7 repelling beads joined by 7 springs

Classical beads a to g move in three dimensions. Each of the springs ab, bc, bg, cd, ce, cf, ef has the energy r²/2, and each of the 21 pairs of beads adds 1/r², r being their distance. Springs can cross. Enclose the lowest energy E₀.

Bounds are rounded outwards (lower ones down, upper ones up), the best c down, and energies in other dimensions up. Unless stated otherwise, gaps come from the printed bounds.

For any w > 0, 1/r² ≥ m(w) − wr²/2 with m = √(2w), and equality at w = 2/r⁴. Giving each pair a weight w leaves Σ m(w) plus a quadratic form in the positions, with the matrix Ω = L − L(w), where L is the springs' graph Laplacian and L(w) that of the weights. So Ω ⪰ 0 proves E₀ ≥ Σ m(w).

Equal weights. The degrees are 1, 3, 4, 1, 2, 2, 1, and det(λ − L) = λ(λ − 1)²(λ − 3)(λ³ − 9λ² + 21λ − 7). Its lowest nonzero root, 0.3983, must cover the eigenvalue 7w of L(w), so w = 0.0569 and E₀ ≥ 7.08.

Paths. There are 7, 8, 6 pairs at graph distances D = 1, 2, 3. Try w = c/D⁴. By Cauchy–Schwarz a pair's r² is at most D times the sum of r² along a shortest path, so it loads each spring there by c/D³, shared equally among such paths. The loads, divided by c, are
bc: 1 + 5/8 + 6/27 = 1.8472
cd: 1 + 3/8 + 2/27 = 1.4491
ab bg: 1 + 2/8 + 3/27 = 1.3611
ce cf: 1 + 2/8 + 2/27 = 1.3241
ef: 1
Loads up to 1 keep Ω ⪰ 0, so c ≈ 0.5414. The unrounded c gives m ≈ 1.0405, 0.2601, 0.1156 and E₀ ≥ 10.05. Testing Ω directly allows c = 0.6667, for 11.16.

Free weights. E is convex in the Gram matrix of the beads, so its minimum in 6 dimensions is easy to find, and its unrounded distances give the best w, here rounded down.
pairs | D | r | w | m | r in 3D
ab bg | 1 | 1.309 | 0.68 | 1.1662 | 1.31
bc | 1 | 1.488 | 0.408 | 0.9033 | 1.49
cd | 1 | 1.345 | 0.611 | 1.1054 | 1.34
ce cf | 1 | 1.297 | 0.706 | 1.1883 | 1.30
ef | 1 | 1.171 | 1.06 | 1.4560 | 1.17
ac cg | 2 | 2.516 | 0.0499 | 0.3159 | 2.52
ag | 2 | 2.062 | 0.11 | 0.4690 | 2.05
bd | 2 | 2.326 | 0.0683 | 0.3696 | 2.32
be bf | 2 | 2.506 | 0.0506 | 0.3181 | 2.51
de df | 2 | 2.202 | 0.0849 | 0.4121 | 2.20
ad dg | 3 | 3.205 | 0.0189 | 0.1944 | 3.21
ae af eg fg | 3 | 3.419 | 0.0146 | 0.1709 | 3.25–3.60
Ω has the diagonal 0.112, 1.063, 1.469, 0.113, 0.069, 0.069, 0.112, and exact elimination finds only the positive pivots 0.112, 0.148, 0.08, 0.0006, 0.005, 0.0005. So E₀ ≥ 12.176. Weights of 14 digits (<0.01 s) give 12.1863, and with the best of 150 descents in 3D,
12.1863 ≤ E₀ ≤ 12.1900.

Relative to the upper bound, the gap is 42% with equal weights, 18% with paths, 8.4% with the best c and 0.030% with free weights. The relaxed optimum spans 4 dimensions (numerically), with Σx² = 12.1, 2.85, 2.13, 0.685 along its principal axes. The trial has Σx² = 12.1, 2.85, 2.79. Of the gap, from unrounded values, 0.2% is the quadratic form Ω, and the tangents lose 99.8%, led by the row of ae (99.0%). The best energies found in 1D (15.8910) and in 2D (12.2682) obey the same bound.